Three-index inequalities that P, Q and G leave violated

Example 1: AsN at 2.10 Å (singlet), in 6-31G

AsN, with its nuclei 2.10 Å apart along z. We keep 10 electrons in 21 localized RHF/6-31G orbitals, and freeze 30 core electrons. Filled in Hartree–Fock: 1 = s(As), 2 = σ(As–N), 3 = πx(As–N), 4 = πy(As–N), 5 = s(N). Empty: 6 = σ*(As–N), 7 = πx*(As–N), 8 = πy*(As–N). Outer (empty, and beyond the valence shells): 9–17 = s, px, py, pz, dxy, dyz, dz², dxz, dx²−y² on As; 18–21 = s, px, py, pz on N.

H is the Hamiltonian in these orbitals, defined by its integrals rounded to doubles, and E₀ is its lowest singlet energy, in this finite basis and not the continuum. Energies are in millihartree, measured from the Hartree–Fock energy, rounded to −2288.05105 hartree. Hartree–Fock means the solution that our iterations reach, which need not be the lowest. Bounds are proved, rounding errors included, and other numbers are only computed. The bounds are rounded outwards, and the windows between them come from the printed numbers. A solve can stop short of its optimum, usually by under 0.1 millihartree, so two solves of the same program can differ slightly.

A lower bound L comes from a semidefinite program that writes H − L as a sum of squares, plus terms that vanish at this electron number and spin. The P, Q and G conditions supply the squares O†O in which O is a sum of terms a_p a_q (P), of terms a†_p a†_q (Q), or of terms a†_p a_q and a constant (G). The T2′ condition supplies (C + u)†(C + u) + (C + v)(C + v)†, whose three-body parts cancel. Here C is a sum of cubic terms a†_p a_q a_r, and u and v are sums of single annihilators. The T1 condition supplies C†C + CC† with C a sum of terms a_p a_q a_r. For a singlet, T1 and T2′ each split by the spin of C, into a doublet and a quartet part. The quartet part of T2′ has no u or v, so it is plain T2. The dual program minimizes the energy over one- and two-electron density matrices that give the vanishing terms a zero mean and no allowed square a negative one. No real state need have these relaxed density matrices. A square's mean is a quadratic form in its coefficients, so each condition says that this form's matrix has no negative eigenvalue. To write it, we normal-order the terms with respect to Hartree–Fock, and count distinct products of spin-orbital operators as orthonormal.

An upper bound comes from a trial state, for which we try two or more choices of orbitals and starting point, suggested by a rough solve with the whole T2′ doublet, and keep the most promising. Apart from the bound, we compute the state's second-order perturbation correction, from a random sample of its terms if there are too many to sum.

A selected-CI trial state of about 500,000 determinants in localized orbitals gives E₀ ≤ −315.6, and second-order perturbation theory would lower its energy by 0.11. P, Q and G give E₀ ≥ −363.9, so the window between the bounds is 48.3 wide.

We show by hand that no state has the relaxed density matrices of P, Q and G. Any C that is cubic in creators and annihilators has {C†, C} = C†C + CC† ≥ 0, and this anticommutator is at most a two-electron operator. To find short C that violate it, we take the terms that weigh most in the lowest eigenvectors of the T1 and T2 matrices, up to 900 for each spin and symmetry, and run a beam search over sums of up to four of them. Here are a few, picked for both violation and variety, with their coefficients rounded to integers. Spin orbitals are written as an orbital's number and a spin, n is a†a, and means are in thousandths. Everything is real, so ⟨{B†, A}⟩ = ⟨{A†, B}⟩.

Inequality 1 is of type T1, on 1 = s(As), 3 = πx(As–N) and 7 = πx*(As–N).
Let A = a7↑ a3↑ a3↓ and B = a7↑ a1↑ a1↓.
{A†, A} = 1 − n3↑ − n7↑ − n3↓ + n3↑ n7↑ + n3↑ n3↓ + n3↓ n7↑
{B†, B} = 1 − n1↑ − n7↑ − n1↓ + n1↑ n7↑ + n1↑ n1↓ + n1↓ n7↑
{A†, B} = a†3↑ a†3↓ a1↓ a1↑
operator | trial state | relaxed
n3↑ | 826.01 | 815.74
n7↑ | 171.30 | 183.65
n3↓ | 826.01 | 815.74
n3↑ n7↑ | 28.46 | 33.42
n3↑ n3↓ | 768.73 | 747.54
n3↓ n7↑ | 32.08 | 35.43
a†3↑ a†3↓ a1↓ a1↑ | 11.06 | 19.61
n1↑ | 986.54 | 976.24
n1↓ | 986.54 | 976.24
n1↑ n7↑ | 166.77 | 169.95
n1↑ n1↓ | 980.45 | 972.26
n1↓ n7↑ | 167.10 | 169.75
At the relaxed density matrices:
⟨{A†, A}⟩ = 1000 − 815.74 − 183.65 − 815.74 + 33.42 + 747.54 + 35.43 = 1.26
⟨{B†, B}⟩ = 1000 − 976.24 − 183.65 − 976.24 + 169.95 + 972.26 + 169.75 = 175.83
⟨{A†, B}⟩ = 19.61
Take C = 8A − B. Then ⟨{C†, C}⟩ = 64·1.26 + 175.83 − 16·19.61 = −57.29.
That is negative, where the trial state gives 373.78. Imposing T1 on these triples of orbitals, with every choice of spins, raises the lower bound by less than 0.01.

Inequality 2 is of type T1, on 4 = πy(As–N), 5 = s(N) and 8 = πy*(As–N).
Let A = a8↑ a4↑ a4↓ and B = a8↑ a5↑ a5↓.
{A†, A} = 1 − n4↑ − n8↑ − n4↓ + n4↑ n8↑ + n4↑ n4↓ + n4↓ n8↑
{B†, B} = 1 − n5↑ − n8↑ − n5↓ + n5↑ n8↑ + n5↑ n5↓ + n5↓ n8↑
{A†, B} = a†4↑ a†4↓ a5↓ a5↑
operator | trial state | relaxed
n4↑ | 826.01 | 815.74
n8↑ | 171.30 | 183.65
n4↓ | 826.01 | 815.74
n4↑ n8↑ | 28.46 | 33.43
n4↑ n4↓ | 768.73 | 747.54
n4↓ n8↑ | 32.08 | 35.43
a†4↑ a†4↓ a5↓ a5↑ | 11.79 | 17.75
n5↑ | 983.76 | 972.04
n5↓ | 983.76 | 972.04
n5↑ n8↑ | 166.43 | 170.80
n5↑ n5↓ | 973.83 | 961.79
n5↓ n8↑ | 165.99 | 170.20
At the relaxed density matrices:
⟨{A†, A}⟩ = 1000 − 815.74 − 183.65 − 815.74 + 33.43 + 747.54 + 35.43 = 1.27
⟨{B†, B}⟩ = 1000 − 972.04 − 183.65 − 972.04 + 170.80 + 961.79 + 170.20 = 175.06
⟨{A†, B}⟩ = 17.75
Take C = 10A − B. Then ⟨{C†, C}⟩ = 100·1.27 + 175.06 − 20·17.75 = −52.94.
That is negative, where the trial state gives 526.63. Imposing T1 on these triples of orbitals, with every choice of spins, raises the lower bound by less than 0.01.

Inequality 3 is of type T2, on 2 = σ(As–N), 3 = πx(As–N), 4 = πy(As–N), 6 = σ*(As–N), 7 = πx*(As–N), 8 = πy*(As–N) and 20 = outer py(N).
Let A = a†7↓ a8↑ a4↑, B = a†7↓ a6↑ a2↑ and D = a†3↓ a20↑ a4↑.
{A†, A} = n7↓ + n4↑ n8↑ − n4↑ n7↓ − n7↓ n8↑
{B†, B} = n7↓ + n2↑ n6↑ − n2↑ n7↓ − n6↑ n7↓
{D†, D} = n3↓ + n4↑ n20↑ − n3↓ n4↑ − n3↓ n20↑
{A†, B} = a†4↑ a†8↑ a6↑ a2↑
{A†, D} = −a†8↑ a†3↓ a7↓ a20↑
{B†, D} = 0
operator | trial state | relaxed
n7↓ | 171.30 | 183.65
n4↑ n8↑ | 28.46 | 33.43
n4↑ n7↓ | 122.93 | 136.25
n7↓ n8↑ | 67.93 | 80.18
a†4↑ a†8↑ a6↑ a2↑ | −1.77 | −2.53
a†8↑ a†3↓ a7↓ a20↑ | 4.27 | 8.30
n2↑ n6↑ | 18.35 | 15.52
n2↑ n7↓ | 152.71 | 160.45
n6↑ n7↓ | 24.41 | 29.41
n3↓ | 826.01 | 815.74
n4↑ n20↑ | 0.57 | 0.65
n3↓ n4↑ | 721.64 | 703.43
n3↓ n20↑ | 3.21 | 3.85
At the relaxed density matrices:
⟨{A†, A}⟩ = 183.65 + 33.43 − 136.25 − 80.18 = 0.65
⟨{B†, B}⟩ = 183.65 + 15.52 − 160.45 − 29.41 = 9.31
⟨{D†, D}⟩ = 815.74 + 0.65 − 703.43 − 3.85 = 109.11
⟨{A†, B}⟩ = −2.53
⟨{A†, D}⟩ = −8.30
Take C = 10A + 3B + D. Then ⟨{C†, C}⟩ = 100·0.65 + 9·9.31 + 109.11 − 60·2.53 − 20·8.30 = −59.90.
That is negative, where the trial state gives 912.90. Imposing T2′ on these triples of orbitals, with every choice of spins and any u and v, raises the lower bound by less than 0.01.

Inequality 4 is of type T2, on 1 = s(As), 2 = σ(As–N), 4 = πy(As–N), 6 = σ*(As–N) and 8 = πy*(As–N).
Let A = a†1↓ a8↓ a1↑, B = a†1↓ a4↓ a1↑, D = a†2↑ a8↑ a1↑ and F = a†1↓ a4↓ a6↑.
{A†, A} = n1↓ − n1↑ n1↓ + n1↑ n8↓ − n1↓ n8↓
{B†, B} = n1↓ − n1↑ n1↓ + n1↑ n4↓ − n1↓ n4↓
{D†, D} = n2↑ − n1↑ n2↑ + n1↑ n8↑ − n2↑ n8↑
{F†, F} = n1↓ − n1↓ n6↑ + n4↓ n6↑ − n1↓ n4↓
{A†, B} = n1↑ a†8↓ a4↓ − n1↓ a†8↓ a4↓
{A†, D} = a†2↑ a†8↓ a1↓ a8↑
{A†, F} = a†1↑ a†8↓ a4↓ a6↑
{B†, D} = a†2↑ a†4↓ a1↓ a8↑
{B†, F} = −n1↓ a†1↑ a6↑ + n4↓ a†1↑ a6↑
{D†, F} = 0
operator | trial state | relaxed
n1↓ | 986.54 | 976.24
n1↑ n1↓ | 980.45 | 972.26
n1↑ n8↓ | 167.10 | 169.75
n1↓ n8↓ | 166.77 | 169.95
n1↑ a†8↓ a4↓ | −17.66 | −20.52
n1↓ a†8↓ a4↓ | −16.94 | −17.80
a†2↑ a†8↓ a1↓ a8↑ | 0.86 | 1.92
a†1↑ a†8↓ a4↓ a6↑ | −8.00 | −15.59
n1↑ n4↓ | 815.87 | 804.69
n1↓ n4↓ | 815.43 | 804.18
a†2↑ a†4↓ a1↓ a8↑ | 0.59 | 2.10
n1↓ a†1↑ a6↑ | 10.02 | 14.44
n4↓ a†1↑ a6↑ | 7.74 | 5.47
n2↑ | 944.87 | 935.01
n1↑ n2↑ | 932.30 | 921.29
n1↑ n8↑ | 166.77 | 169.95
n2↑ n8↑ | 155.64 | 167.40
n1↓ n6↑ | 57.41 | 56.38
n4↓ n6↑ | 39.85 | 46.70
At the relaxed density matrices:
⟨{A†, A}⟩ = 976.24 − 972.26 + 169.75 − 169.95 = 3.78
⟨{B†, B}⟩ = 976.24 − 972.26 + 804.69 − 804.18 = 4.49
⟨{D†, D}⟩ = 935.01 − 921.29 + 169.95 − 167.40 = 16.27
⟨{F†, F}⟩ = 976.24 − 56.38 + 46.70 − 804.18 = 162.38
⟨{A†, B}⟩ = −20.52 + 17.80 = −2.72
⟨{A†, D}⟩ = 1.92
⟨{A†, F}⟩ = −15.59
⟨{B†, D}⟩ = 2.10
⟨{B†, F}⟩ = −14.44 + 5.47 = −8.97
Take C = 6A + 5B − D + F. Then ⟨{C†, C}⟩ = 36·3.78 + 25·4.49 + 16.27 + 162.38 − 60·2.72 − 12·1.92 − 12·15.59 − 10·2.10 − 10·8.97 = −57.04.
That is negative, where the trial state gives 393.40. Imposing T2′ on these triples of orbitals, with every choice of spins and any u and v, raises the lower bound by 0.08.

Inequality 5 is of type T2, on 1 = s(As), 3 = πx(As–N), 6 = σ*(As–N), 7 = πx*(As–N) and 9 = outer s(As).
Let A = a†1↓ a7↓ a1↑, B = a†1↓ a3↓ a1↑, D = a†3↑ a9↑ a1↑ and F = a†1↓ a3↓ a6↑.
{A†, A} = n1↓ − n1↑ n1↓ + n1↑ n7↓ − n1↓ n7↓
{B†, B} = n1↓ − n1↑ n1↓ + n1↑ n3↓ − n1↓ n3↓
{D†, D} = n3↑ − n1↑ n3↑ + n1↑ n9↑ − n3↑ n9↑
{F†, F} = n1↓ − n1↓ n6↑ + n3↓ n6↑ − n1↓ n3↓
{A†, B} = n1↑ a†7↓ a3↓ − n1↓ a†7↓ a3↓
{A†, D} = a†3↑ a†7↓ a1↓ a9↑
{A†, F} = a†1↑ a†7↓ a3↓ a6↑
{B†, D} = a†3↑ a†3↓ a1↓ a9↑
{B†, F} = −n1↓ a†1↑ a6↑ + n3↓ a†1↑ a6↑
{D†, F} = 0
operator | trial state | relaxed
n1↓ | 986.54 | 976.24
n1↑ n1↓ | 980.45 | 972.26
n1↑ n7↓ | 167.10 | 169.75
n1↓ n7↓ | 166.77 | 169.95
n1↑ a†7↓ a3↓ | −17.67 | −20.52
n1↓ a†7↓ a3↓ | −16.96 | −17.81
a†3↑ a†7↓ a1↓ a9↑ | 0.68 | 1.95
a†1↑ a†7↓ a3↓ a6↑ | −8.00 | −15.59
n1↑ n3↓ | 815.87 | 804.68
n1↓ n3↓ | 815.43 | 804.18
a†3↑ a†3↓ a1↓ a9↑ | 0.58 | 0.85
n1↓ a†1↑ a6↑ | 10.02 | 14.44
n3↓ a†1↑ a6↑ | 7.74 | 5.47
n3↑ | 826.01 | 815.74
n1↑ n3↑ | 815.43 | 804.18
n1↑ n9↑ | 0.95 | 1.66
n3↑ n9↑ | 2.28 | 4.36
n1↓ n6↑ | 57.41 | 56.38
n3↓ n6↑ | 39.85 | 46.70
At the relaxed density matrices:
⟨{A†, A}⟩ = 976.24 − 972.26 + 169.75 − 169.95 = 3.78
⟨{B†, B}⟩ = 976.24 − 972.26 + 804.68 − 804.18 = 4.48
⟨{D†, D}⟩ = 815.74 − 804.18 + 1.66 − 4.36 = 8.86
⟨{F†, F}⟩ = 976.24 − 56.38 + 46.70 − 804.18 = 162.38
⟨{A†, B}⟩ = −20.52 + 17.81 = −2.71
⟨{A†, D}⟩ = 1.95
⟨{A†, F}⟩ = −15.59
⟨{B†, D}⟩ = 0.85
⟨{B†, F}⟩ = −14.44 + 5.47 = −8.97
Take C = 6A + 5B − 2D + F. Then ⟨{C†, C}⟩ = 36·3.78 + 25·4.48 + 4·8.86 + 162.38 − 60·2.71 − 24·1.95 − 12·15.59 − 20·0.85 − 10·8.97 = −57.28.
That is negative, where the trial state gives 395.60. Imposing T2′ on these triples of orbitals, with every choice of spins and any u and v, raises the lower bound by 0.09.

Now we try longer operators. For each condition below we find the lowest eigenvector of its whole matrix at the relaxed density matrices of P, Q and G. We rank its cubic terms by their squared coefficient times their diagonal element's height above that eigenvalue. We take the highest, with every choice of spins on the same orbitals, and impose the condition on those alone, with any u and v for T2′. The eigenvalues are those of that smaller matrix, in thousandths. A negative eigenvalue is a violation, and any above −0.05 is shown as 0.

T1 doublet:
cubic terms | lowest eigenvalue | fifth | E₀ ≥ | gain
13 | −4.7 | 0 | −363.8 | 0.1
35 | −12.4 | 0 | −363.5 | 0.4
117 | −17.0 | −3.4 | −362.6 | 1.3
358 | −18.3 | −7.1 | −359.0 | 4.9
3080 (all) | −18.3 | −13.3 | −354.6 | 9.3

T2′ doublet:
cubic terms | lowest eigenvalue | fifth | E₀ ≥ | gain
16 | −8.7 | 0 | −363.8 | 0.1
45 | −19.3 | −0.2 | −363.2 | 0.7
145 | −28.7 | −10.2 | −361.3 | 2.6
404 | −34.1 | −15.7 | −355.3 | 8.6
1243 | −35.1 | −19.9 | −347.1 | 16.8
9261 (all) | −35.1 | −32.8 | −320.5 | 43.4

Example 2: trans-diazene with its N2–N3 bond stretched to 1.40 Å, in 6-31G

The definitions and methods carry over from above, with every symbol now referring to this example.

trans-diazene (H₂N₂, SMILES [H]/N=N/[H], with its heavy atoms numbered from the left), with its N2–N3 bond stretched from 1.23 to 1.40 Å. Its nuclei are fixed at these points, in Å:
H1 −0.611 −1.293 0
N2 0.213 −0.667 0
N3 −0.213 0.667 0
H4 0.611 1.293 0
We keep 12 electrons in 20 localized RHF/6-31G orbitals, and freeze 4 core electrons. Filled in Hartree–Fock: 1 = σ(H1–N2), 2 = sp(N2), 3 = σ(N2–N3), 4 = πz(N2–N3), 5 = sp(N3), 6 = σ(N3–H4). Empty: 7 = σ*(H1–N2), 8 = σ*(N2–N3), 9 = πz*(N2–N3), 10 = σ*(N3–H4). Outer (empty, and beyond the valence shells): 11 = s on H1; 12–15 = s, px, py, pz on N2; 16–19 = s, px, py, pz on N3; 20 = s on H4.

Energies are in millihartree, measured from the Hartree–Fock energy, rounded to −109.89416 hartree.

A selected-CI trial state of about 500,000 determinants in natural orbitals gives E₀ ≤ −272.1, and second-order perturbation theory would lower its energy by 0.45. P, Q and G give E₀ ≥ −336.4, so the window between the bounds is 64.3 wide.

Inequality 1 is of type T1, on 4 = πz(N2–N3), 9 = πz*(N2–N3) and 15 = outer pz(N2).
Let C = a15↑ a9↑ a4↑.
{C†, C} = 1 − n4↑ − n9↑ − n15↑ + n4↑ n9↑ + n4↑ n15↑ + n9↑ n15↑
operator | trial state | relaxed
n4↑ | 923.00 | 916.83
n9↑ | 75.03 | 106.59
n15↑ | 3.40 | 5.36
n4↑ n9↑ | 6.73 | 27.34
n4↑ n15↑ | 0.43 | 0.54
n9↑ n15↑ | 0.06 | 0.60
At the relaxed density matrices:
⟨{C†, C}⟩ = 1000 − 916.83 − 106.59 − 5.36 + 27.34 + 0.54 + 0.60 = −0.30
That is negative, where the trial state gives 5.79. Imposing T1 on this triple of orbitals, with every choice of spins, raises the lower bound by less than 0.01.

Inequality 2 is of type T2, on 1 = σ(H1–N2), 6 = σ(N3–H4), 7 = σ*(H1–N2), 9 = πz*(N2–N3) and 10 = σ*(N3–H4).
Let A = a†9↓ a10↑ a6↑ and B = a†9↓ a7↑ a1↑.
{A†, A} = n9↓ + n6↑ n10↑ − n6↑ n9↓ − n9↓ n10↑
{B†, B} = n9↓ + n1↑ n7↑ − n1↑ n9↓ − n7↑ n9↓
{A†, B} = a†6↑ a†10↑ a7↑ a1↑
operator | trial state | relaxed
n9↓ | 75.03 | 106.59
n6↑ n10↑ | 2.56 | 2.59
n6↑ n9↓ | 72.80 | 97.38
n9↓ n10↑ | 2.16 | 11.44
a†6↑ a†10↑ a7↑ a1↑ | −0.11 | 0.86
n1↑ n7↑ | 2.55 | 2.59
n1↑ n9↓ | 72.80 | 97.38
n7↑ n9↓ | 2.16 | 11.44
At the relaxed density matrices:
⟨{A†, A}⟩ = 106.59 + 2.59 − 97.38 − 11.44 = 0.36
⟨{B†, B}⟩ = 106.59 + 2.59 − 97.38 − 11.44 = 0.36
⟨{A†, B}⟩ = 0.86
Take C = A − B. Then ⟨{C†, C}⟩ = 0.36 + 0.36 − 2·0.86 = −1.00.
That is negative, where the trial state gives 5.47. Imposing T2′ on these triples of orbitals, with every choice of spins and any u and v, raises the lower bound by less than 0.01.

Inequality 3 is of type T1, on 1 = σ(H1–N2), 2 = sp(N2), 5 = sp(N3) and 7 = σ*(H1–N2).
Let A = a7↑ a2↑ a1↑ and B = a7↑ a5↑ a1↑.
{A†, A} = 1 − n1↑ − n2↑ − n7↑ + n1↑ n2↑ + n1↑ n7↑ + n2↑ n7↑
{B†, B} = 1 − n1↑ − n5↑ − n7↑ + n1↑ n5↑ + n1↑ n7↑ + n5↑ n7↑
{A†, B} = −a†2↑ a5↑ + n1↑ a†2↑ a5↑ + n7↑ a†2↑ a5↑
operator | trial state | relaxed
n1↑ | 984.89 | 978.54
n2↑ | 986.34 | 964.89
n7↑ | 13.86 | 20.24
n1↑ n2↑ | 971.85 | 949.62
n1↑ n7↑ | 2.55 | 2.59
n2↑ n7↑ | 11.99 | 12.00
a†2↑ a5↑ | −2.21 | −14.70
n1↑ a†2↑ a5↑ | −2.15 | −16.60
n7↑ a†2↑ a5↑ | −0.22 | 0.02
n5↑ | 986.33 | 964.89
n1↑ n5↑ | 971.48 | 951.35
n5↑ n7↑ | 13.50 | 12.31
At the relaxed density matrices:
⟨{A†, A}⟩ = 1000 − 978.54 − 964.89 − 20.24 + 949.62 + 2.59 + 12.00 = 0.54
⟨{B†, B}⟩ = 1000 − 978.54 − 964.89 − 20.24 + 951.35 + 2.59 + 12.31 = 2.58
⟨{A†, B}⟩ = 14.70 − 16.60 + 0.02 = −1.88
Take C = 2A + B. Then ⟨{C†, C}⟩ = 4·0.54 + 2.58 − 4·1.88 = −2.78.
That is negative, where the trial state gives 7.01. Imposing T1 on these triples of orbitals, with every choice of spins, raises the lower bound by less than 0.01.

Inequality 4 is of type T2, on 2 = sp(N2), 3 = σ(N2–N3), 4 = πz(N2–N3), 5 = sp(N3), 8 = σ*(N2–N3) and 9 = πz*(N2–N3).
Let A = a†9↓ a8↑ a3↑, B = a†4↓ a5↑ a3↑ and D = a†4↓ a3↑ a2↑.
{A†, A} = n9↓ + n3↑ n8↑ − n3↑ n9↓ − n8↑ n9↓
{B†, B} = n4↓ + n3↑ n5↑ − n3↑ n4↓ − n4↓ n5↑
{D†, D} = n4↓ + n2↑ n3↑ − n2↑ n4↓ − n3↑ n4↓
{A†, B} = −a†8↑ a†4↓ a9↓ a5↑
{A†, D} = a†8↑ a†4↓ a9↓ a2↑
{B†, D} = −n3↑ a†5↑ a2↑ + n4↓ a†5↑ a2↑
operator | trial state | relaxed
n9↓ | 75.03 | 106.59
n3↑ n8↑ | 6.62 | 6.48
n3↑ n9↓ | 67.85 | 95.09
n8↑ n9↓ | 8.65 | 17.08
a†8↑ a†4↓ a9↓ a5↑ | −6.03 | −9.55
a†8↑ a†4↓ a9↓ a2↑ | −6.02 | −9.55
n4↓ | 923.00 | 916.83
n3↑ n5↑ | 964.70 | 944.80
n3↑ n4↓ | 909.05 | 902.55
n4↓ n5↑ | 912.08 | 894.13
n3↑ a†5↑ a2↑ | −2.14 | −16.54
n4↓ a†5↑ a2↑ | −1.58 | −13.10
n2↑ n3↑ | 964.70 | 944.80
n2↑ n4↓ | 912.08 | 894.13
At the relaxed density matrices:
⟨{A†, A}⟩ = 106.59 + 6.48 − 95.09 − 17.08 = 0.90
⟨{B†, B}⟩ = 916.83 + 944.80 − 902.55 − 894.13 = 64.95
⟨{D†, D}⟩ = 916.83 + 944.80 − 894.13 − 902.55 = 64.95
⟨{A†, B}⟩ = 9.55
⟨{A†, D}⟩ = −9.55
⟨{B†, D}⟩ = 16.54 − 13.10 = 3.44
Take C = 5A − B + D. Then ⟨{C†, C}⟩ = 25·0.90 + 64.95 + 64.95 − 10·9.55 − 10·9.55 − 2·3.44 = −45.48.
That is negative, where the trial state gives 140.27. Imposing T2′ on these triples of orbitals, with every choice of spins and any u and v, raises the lower bound by 0.02.

Inequality 5 is of type T1, on 4 = πz(N2–N3), 5 = sp(N3), 9 = πz*(N2–N3), 10 = σ*(N3–H4), 15 = outer pz(N2) and 19 = outer pz(N3).
Let A = a19↑ a9↑ a4↑, B = a15↑ a9↑ a4↑ and D = a19↑ a10↑ a5↑.
{A†, A} = 1 − n4↑ − n9↑ − n19↑ + n4↑ n9↑ + n4↑ n19↑ + n9↑ n19↑
{B†, B} = 1 − n4↑ − n9↑ − n15↑ + n4↑ n9↑ + n4↑ n15↑ + n9↑ n15↑
{D†, D} = 1 − n5↑ − n10↑ − n19↑ + n5↑ n10↑ + n5↑ n19↑ + n10↑ n19↑
{A†, B} = −a†19↑ a15↑ + n4↑ a†19↑ a15↑ + n9↑ a†19↑ a15↑
{A†, D} = a†4↑ a†9↑ a10↑ a5↑
{B†, D} = 0
operator | trial state | relaxed
n4↑ | 923.00 | 916.83
n9↑ | 75.03 | 106.59
n19↑ | 3.41 | 5.36
n4↑ n9↑ | 6.73 | 27.34
n4↑ n19↑ | 0.43 | 0.54
n9↑ n19↑ | 0.06 | 0.60
a†19↑ a15↑ | 1.93 | 2.33
n4↑ a†19↑ a15↑ | 0.20 | −0.04
n9↑ a†19↑ a15↑ | 0.03 | 0.37
a†4↑ a†9↑ a10↑ a5↑ | 0.46 | 2.56
n15↑ | 3.40 | 5.36
n4↑ n15↑ | 0.43 | 0.54
n9↑ n15↑ | 0.06 | 0.60
n5↑ | 986.33 | 964.89
n10↑ | 13.86 | 20.24
n5↑ n10↑ | 11.99 | 12.00
n5↑ n19↑ | 2.89 | 3.36
n10↑ n19↑ | 0.26 | 0.65
At the relaxed density matrices:
⟨{A†, A}⟩ = 1000 − 916.83 − 106.59 − 5.36 + 27.34 + 0.54 + 0.60 = −0.30
⟨{B†, B}⟩ = 1000 − 916.83 − 106.59 − 5.36 + 27.34 + 0.54 + 0.60 = −0.30
⟨{D†, D}⟩ = 1000 − 964.89 − 20.24 − 5.36 + 12.00 + 3.36 + 0.65 = 25.52
⟨{A†, B}⟩ = −2.33 − 0.04 + 0.37 = −2.00
⟨{A†, D}⟩ = 2.56
Take C = 6A + 6B − D. Then ⟨{C†, C}⟩ = −36·0.30 − 36·0.30 + 25.52 − 72·2.00 − 12·2.56 = −170.80.
That is negative, where the trial state gives 300.14. Imposing T1 on these triples of orbitals, with every choice of spins, raises the lower bound by 0.08.

Inequality 6 is of type T2, on 1 = σ(H1–N2), 3 = σ(N2–N3), 4 = πz(N2–N3), 9 = πz*(N2–N3), 14 = outer py(N2) and 15 = outer pz(N2).
Let A = a†3↑ a9↑ a4↑, B = a†14↑ a15↑ a9↑, D = a†3↓ a9↓ a4↑ and F = a†1↑ a9↑ a4↑.
{A†, A} = n3↑ − n3↑ n4↑ − n3↑ n9↑ + n4↑ n9↑
{B†, B} = n14↑ − n9↑ n14↑ + n9↑ n15↑ − n14↑ n15↑
{D†, D} = n3↓ − n3↓ n4↑ + n4↑ n9↓ − n3↓ n9↓
{F†, F} = n1↑ − n1↑ n4↑ − n1↑ n9↑ + n4↑ n9↑
{A†, B} = −a†4↑ a†14↑ a15↑ a3↑
{A†, D} = a†9↑ a†3↓ a9↓ a3↑
{A†, F} = a†1↑ a3↑ − n4↑ a†1↑ a3↑ − n9↑ a†1↑ a3↑
{B†, D} = 0
{B†, F} = −a†1↑ a†15↑ a14↑ a4↑
{D†, F} = a†1↑ a†9↓ a3↓ a9↑
operator | trial state | relaxed
n3↑ | 977.66 | 972.90
n3↑ n4↑ | 904.80 | 895.48
n3↑ n9↑ | 70.11 | 99.00
n4↑ n9↑ | 6.73 | 27.34
a†4↑ a†14↑ a15↑ a3↑ | −1.34 | −2.15
a†9↑ a†3↓ a9↓ a3↑ | −2.26 | −3.90
a†1↑ a3↑ | 2.82 | 0.99
n4↑ a†1↑ a3↑ | 2.16 | −0.96
n9↑ a†1↑ a3↑ | 0.44 | −1.13
n14↑ | 2.05 | 3.61
n9↑ n14↑ | 0.17 | 1.44
n9↑ n15↑ | 0.06 | 0.60
n14↑ n15↑ | 0.09 | 0.33
a†1↑ a†15↑ a14↑ a4↑ | 0.65 | 1.03
n3↓ | 977.66 | 972.90
n3↓ n4↑ | 909.05 | 902.55
n4↑ n9↓ | 16.15 | 34.71
n3↓ n9↓ | 70.11 | 99.00
a†1↑ a†9↓ a3↓ a9↑ | 0.16 | 1.78
n1↑ | 984.89 | 978.54
n1↑ n4↑ | 909.66 | 901.29
n1↑ n9↑ | 72.89 | 97.51
At the relaxed density matrices:
⟨{A†, A}⟩ = 972.90 − 895.48 − 99.00 + 27.34 = 5.76
⟨{B†, B}⟩ = 3.61 − 1.44 + 0.60 − 0.33 = 2.44
⟨{D†, D}⟩ = 972.90 − 902.55 + 34.71 − 99.00 = 6.06
⟨{F†, F}⟩ = 978.54 − 901.29 − 97.51 + 27.34 = 7.08
⟨{A†, B}⟩ = 2.15
⟨{A†, D}⟩ = −3.90
⟨{A†, F}⟩ = 0.99 + 0.96 + 1.13 = 3.08
⟨{B†, F}⟩ = −1.03
⟨{D†, F}⟩ = 1.78
Take C = 3A − 3B + 2D − 2F. Then ⟨{C†, C}⟩ = 9·5.76 + 9·2.44 + 4·6.06 + 4·7.08 − 18·2.15 − 12·3.90 − 12·3.08 − 12·1.03 − 8·1.78 = −22.70.
That is negative, where the trial state gives 133.89. Imposing T2′ on these triples of orbitals, with every choice of spins and any u and v, raises the lower bound by 0.04.

Now we try longer operators.

T2 quartet:
cubic terms | lowest eigenvalue | fifth | E₀ ≥ | gain
10 | −3.0 | 0 | −336.3 | 0.1
30 | −5.9 | 0 | −335.9 | 0.5
100 | −8.9 | −1.1 | −335.1 | 1.3
300 | −10.5 | −4.2 | −332.6 | 3.8
1000 | −11.2 | −6.5 | −323.8 | 12.6
3800 (all) | −11.3 | −9.4 | −312.9 | 23.5

T2′ doublet:
cubic terms | lowest eigenvalue | fifth | E₀ ≥ | gain
14 | 0 | 0 | −336.4 | 0.0
50 | −7.3 | 0 | −335.8 | 0.6
169 | −18.9 | −1.8 | −330.9 | 5.5
453 | −26.6 | −6.8 | −321.7 | 14.7
1409 | −30.4 | −15.9 | −304.5 | 31.9
8000 (all) | −31.4 | −23.4 | −274.9 | 61.5